A moment bootstrap for the Hubbard model on the chain at n = 2/5

Spin-½ electrons move on an infinite one-dimensional lattice. The bonds are j–(j+1). Each site has two bonds.

  H = −Σ_bonds t T_ij + Σ_sites U d_i,

with T_ij = Σ_σ (c†_iσ c_jσ + h.c.), n_i = n_i↑ + n_i↓ and d_i = n_i↑ n_i↓. Here t = 1 and U = 2. There are n = 2/5 electrons per site, and e is the ground-state energy per site. Which families of operators raise the lower bound on e most?

Bounds on e are rounded outwards (lower ones down, upper ones up), and a tiny safety margin can shift even round values. Gaps and percentages come from the rounded bounds.

For any operators O_a, the matrix ⟨O_a† O_b⟩ is positive semidefinite. The expectation values (moments) of a ground state averaged over the symmetries of H obey this. So the least energy of all symmetric moments that do, and that have the given density, is a lower bound, which a sum of squares certifies. The equation of motion
  [c_1↑, H] = −[c_0↑ + c_2↑] + 2 n_1↓ c_1↑
suggests which O to try.

Positive density matrices on single bonds, kept throughout, give e ≥ −0.80001. At that optimum the amplitudes g = ⟨c†_i↑ c_j↑⟩ around a site have Σg² = 2 × 0.200² ≈ 0.080, within Pauli's limit ⟨n↑⟩(1 − ⟨n↑⟩) = 0.200 × 0.800 ≈ 0.160. Operators are taken from windows: those of radius 0 to 8, counted in bonds, around the sites 0 1 hold 2, 4, 6, 8, …, 16 and 18 sites. Taking as O every c_i and c†_i in the largest window gives −0.75160. That optimum has Σg² = 2 × 0.188² ≈ 0.071. The site is empty, spin up, spin down or doubly occupied with probabilities 0.600, 0.200, 0.200 and 0, for which Cauchy–Schwarz allows 0.200(√0.600 + √0)² ≈ 0.120. Adding b_iσ = (2n_i,−σ − 1)c_iσ gives −0.72841. With windows of radius 0, 1, 2, 3, 5 and 8 this bound is −0.80001, −0.80001, −0.74279, −0.73911, −0.73117 and −0.72841.

Upper bounds come from trial states. Uncorrelated sites, filled at random so as to minimize just the on-site terms, have energy 0. A Hartree–Fock state with no appreciable local spins and about equal densities on all sites gives e ≤ −0.66838. Matrix-product states of bond dimension 16, 40 and 100 give e ≤ −0.69095, −0.69267 and −0.69296. A gap is the distance from a lower bound to −0.69296, relative to the energy 0.69296 gained over the uncorrelated sites.

Each round now tries every remaining family and keeps the best. One-site operators fill the window of radius 7, and the others that of radius 6, which has 13 bonds. Here a pair i, j is a bond; a triple i, j, k is any three connected sites; l is two bonds from i; ñ_i = n_i − 1; S is the spin. Adjoints and all spin components are included. The 4-site ρ is the density matrix of the sites 0 1 2 3. A ground state also has ⟨[H, O]⟩ = 0, which is tried for number-conserving O of low degree whose equation needs no new moments. Trials above a size limit were skipped. Each entry is the rise of the rounded lower bound, in percent of the distance 0.03545 from −0.72841 to the upper bound, and 0 stands for anything under 0.05.
family | new moments at first | round 1 | round 2 | round 3 | round 4 | round 5
{n_i, n_i², S_i, c†_i c_j} | 142 | 27.4 | 1.2 | 1.6 | 0.5 | 0.3
{c_i c_i, c_i c_j} | 51 | 0 | 0 | 0.2 | 0 | 0
ñ_i c_j | 93 | 40.5 | 3.0 | 5.1 | 1.0 | not tried
S_i c_j | 126 | 61.4 | kept | kept | kept | kept
c†_i c_j c_j | 93 | 3.1 | 2.6 | 4.5 | 1.1 | kept
S_i S_j | 35 | 0 | 0 | 0 | 0 | 0
S_i b_j | 126 | 46.2 | 2.4 | 1.9 | 0.8 | not tried
c†_i c_j c_k | 447 | 37.7 | 11.7 | kept | kept | kept
ñ_i ñ_j c_k | 181 | 0 | 0 | 3.7 | 0.3 | not tried
ñ_i c_l | 90 | 8.7 | 0.6 | 3.7 | 0.7 | not tried
S_i c_l | 120 | 21.9 | 8.1 | 4.9 | 1.0 | not tried
4-site ρ | 456 | 48.1 | 5.8 | 7.1 | kept | kept
⟨[H, O]⟩ = 0 | 0 | no equations | no equations | 0.6 | 0 | 0.1
Once c†_i c_j c_k is in, the gain from ñ_i ñ_j c_k grows from 0% to 3.7%. Once c†_i c_j c_k is in, the gain from ñ_i c_l grows from 0.6% to 3.7%. Most of what S_i b_j offered in round 1 is also supplied by S_i c_j. Most of what 4-site ρ offered in round 1 is also supplied by S_i c_j.

In the ladder each row adds to those above it. The last columns are some uncertified means at one optimum. Sums and limits use their unrounded values.
added | moments | largest matrix | seconds for this solve alone | lower bound | gap | d_i | T_ij | S_i·S_j | Σg² | its Cauchy–Schwarz limit
bonds only | 10 | 4 | <0.1 | −0.80001 | 15% | 0.000 | 0.800 | 0.000 | 0.080 | 0.120
c_i | 26 | 18 | <0.1 | −0.75160 | 8.5% | 0.000 | 0.752 | −0.005 | 0.071 | 0.120
b_i | 58 | 36 | <0.1 | −0.72841 | 5.1% | 0.002 | 0.732 | −0.029 | 0.067 | 0.133
S_i c_j | 184 | 62 | 0.2 | −0.70664 | 2.0% | 0.012 | 0.730 | −0.032 | 0.067 | 0.149
c†_i c_j c_k | 818 | 134 | 3 | −0.70251 | 1.4% | 0.015 | 0.732 | −0.043 | 0.067 | 0.152
4-site ρ | 1210 | 134 | 6 | −0.70001 | 1.0% | 0.016 | 0.732 | −0.045 | 0.067 | 0.153
c†_i c_j c_j | 1448 | 160 | 9 | −0.69961 | 0.96% | 0.016 | 0.732 | −0.046 | 0.067 | 0.153
{n_i, n_i², S_i, c†_i c_j} | 1565 | 160 | 9 | −0.69950 | 0.94% | 0.016 | 0.732 | −0.046 | 0.067 | 0.153

From the bound −0.69950 after round 5, leaving out c_i costs 0.00290; c†_i c_j c_k costs 0.00216; 4-site ρ costs 0.00104; S_i c_j costs 0.00045; c†_i c_j c_j costs 0.00033; b_i costs 0.00012; {n_i, n_i², S_i, c†_i c_j} costs 0.00011.

The gap 0.00654 of the best bound splits among the terms of H by the difference of their uncertified means:
term | coefficient per site | mean in the bound | in the best trial state | part of the gap
d_i | 2 | 0.01632 | 0.01856 | 0.00448
T_ij | −1 | 0.73214 | 0.73009 | 0.00205
These approximate parts add up to 0.00653.

Result: −0.69950 ≤ e ≤ −0.69296, a gap of 0.94%. The best mean-field energy found, −0.66838, is too high by 0.02458 to 0.03112.